Ground-state bootstrap of three planar rotors with gear-like coupling

The angles φⱼ have period 2π, and nⱼ = −i ∂/∂φⱼ has no cut-off. H = n₁² + n₂² + n₃² + V, with
  V = 4 cos 2φ₁ + 4 cos 2φ₂ + 4 cos 2φ₃ − cos(2φ₁ + φ₃) − cos(2φ₂ + φ₃).
Bound the ground energy E₀ on both sides.

Bounds are rounded outwards (lower ones down, upper ones up). Gaps and growth factors come from the printed numbers.

The ground state is invariant under φ₂ → φ₂ + π, φ₁ → φ₁ + π, (φ₁, φ₂, φ₃) → (−φ₁, −φ₂, −φ₃) and (φ₁, φ₂) → (φ₂, φ₁). For an angle θ, write i[H, θ] = 2κm with [θ, m] = i, and V′ = i[m, V]. The stationarity of m sin tθ is the recursion 2κt⟨m cos tθ m⟩ = ⟨V′ sin tθ⟩ − ½κt³⟨cos tθ⟩. For instance, at t = 1:
  θ = 2φ₁ + φ₃: κ = 5, m = 0.4n₁ + 0.2n₃, V′ = −3.2 sin 2φ₁ − 1.6 sin 2φ₃ + sin(2φ₁ + φ₃) + 0.2 sin(2φ₂ + φ₃)
    ⟨m cos θ m⟩ = 0.05 − 0.16⟨cos φ₃⟩ − 0.25⟨cos(2φ₁ + φ₃)⟩ − 0.08⟨cos(2φ₁ − φ₃)⟩ + 0.01⟨cos(2φ₁ − 2φ₂)⟩ + 0.16⟨cos(4φ₁ + φ₃)⟩ + 0.08⟨cos(2φ₁ + 3φ₃)⟩ − 0.05⟨cos(4φ₁ + 2φ₃)⟩ − 0.01⟨cos(2φ₁ + 2φ₂ + 2φ₃)⟩
  θ = 2φ₁: κ = 4, m = 0.5n₁, V′ = −4 sin 2φ₁ + sin(2φ₁ + φ₃)
    ⟨m cos θ m⟩ = (−4 + ⟨cos φ₃⟩ − 4⟨cos 2φ₁⟩ + 4⟨cos 4φ₁⟩ − ⟨cos(4φ₁ + φ₃)⟩)/16
  θ = 2φ₃: κ = 4, m = 0.5n₃, V′ = −4 sin 2φ₃ + 0.5 sin(2φ₁ + φ₃) + 0.5 sin(2φ₂ + φ₃)
    ⟨m cos θ m⟩ = (−8 − 8⟨cos 2φ₃⟩ + ⟨cos(2φ₁ − φ₃)⟩ + ⟨cos(2φ₂ − φ₃)⟩ + 8⟨cos 4φ₃⟩ − ⟨cos(2φ₁ + 3φ₃)⟩ − ⟨cos(2φ₂ + 3φ₃)⟩)/32

For a real periodic F, H is the local energy ε = (H exp F)/exp F plus a positive form in the operators ∂ⱼ − ∂ⱼF. Take
  F = −0.52 cos 2φ₁ − 0.52 cos 2φ₂ − 0.53 cos 2φ₃ + 0.12 cos(2φ₁ + φ₃) + 0.12 cos(2φ₂ + φ₃)
  ∂₁F = 1.04 sin 2φ₁ − 0.24 sin(2φ₁ + φ₃)
  ∂₂F = 1.04 sin 2φ₂ − 0.24 sin(2φ₂ + φ₃)
  ∂₃F = 1.06 sin 2φ₃ − 0.12 sin(2φ₁ + φ₃) − 0.12 sin(2φ₂ + φ₃)
  ε = −1.7154 + 0.4992 cos φ₃ + 1.92 cos 2φ₁ + 1.92 cos 2φ₂ + 1.88 cos 2φ₃ − 0.4 cos(2φ₁ + φ₃) + 0.1272 cos(2φ₁ − φ₃) − 0.4 cos(2φ₂ + φ₃) + 0.1272 cos(2φ₂ − φ₃) + 0.5408 cos 4φ₁ − 0.0144 cos(2φ₁ − 2φ₂) + 0.5408 cos 4φ₂ + 0.5618 cos 4φ₃ − 0.2496 cos(4φ₁ + φ₃) − 0.1272 cos(2φ₁ + 3φ₃) − 0.2496 cos(4φ₂ + φ₃) − 0.1272 cos(2φ₂ + 3φ₃) + 0.036 cos(4φ₁ + 2φ₃) + 0.0144 cos(2φ₁ + 2φ₂ + 2φ₃) + 0.036 cos(4φ₂ + 2φ₃)
A sum of squares proves ε ≥ −6.2, so E₀ ≥ −6.2.

At level L, an operator O combines products of up to L of V's exponentials, and of up to L − 1 with one nⱼ. Every state has ⟨O†O⟩ ≥ 0, and the ground state is stationary and has ⟨O†[H, O]⟩ ≥ 0 too. The least and greatest ⟨H⟩ that they allow bound E₀, by exactly checked semidefinite duals. The gap is from the lower bound to the best trial energy, relative to the energy gained from V, −E₀ ≈ 4.74.

L | operators | lower, from ⟨O†O⟩ alone | lower | upper | gap | seconds
1 | 14 | −6.85 | −6.49 | none | 0.37 | 0.1
2 | 88 | −4.86 | −4.751 | −2.67 | 0.0027 | 6

Trial states give E₀ ≤ −4.670 (a product state) and E₀ ≤ −4.738 (all |nⱼ| ≤ 9). With constraints left out at level 2:

restriction | lower | distance from the best trial energy grows by
only multiples of one term's angle | −4.87 | ×10
⟨O†[H, O]⟩ ≥ 0 only at level 1, stationarity kept | −4.86 | ×9.4
no new operator uses 2φ₁ + φ₃ or 2φ₂ + φ₃ | −4.86 | ×9.4
no new operator uses 2φ₁ or 2φ₂ | −5.03 | ×22
no new operator uses 2φ₃ | −4.98 | ×19

The constraints bound other means too. The last two columns are uncertified.

mean of | certified at level 2, with ⟨H⟩ ≤ the trial energy | an optimum of ⟨O†O⟩ ≥ 0 at level 1 | product state
cos(2φ₁ + φ₃) | [0.176, 0.217] | 0.64 | 0.17
cos 2φ₁ | [−0.633, −0.600] | −0.68 | −0.61
cos 2φ₃ | [−0.623, −0.561] | −0.67 | −0.62
n₁² | [0.94, 1.09] | 0.88 | 0.98
n₁n₂ | [−0.018, 0.017] | −0.0089 | 0 within 10⁻⁴
n₃² | [0.85, 1.05] | 0.83 | 1.06

Second-order perturbation theory gives −6.20, which is provably too low. The harmonic approximation min V + ½Σω, with min V ≈ −12.361 and ω ≈ 5.58, 5.82, 5.94, gives −3.691, which is provably too high.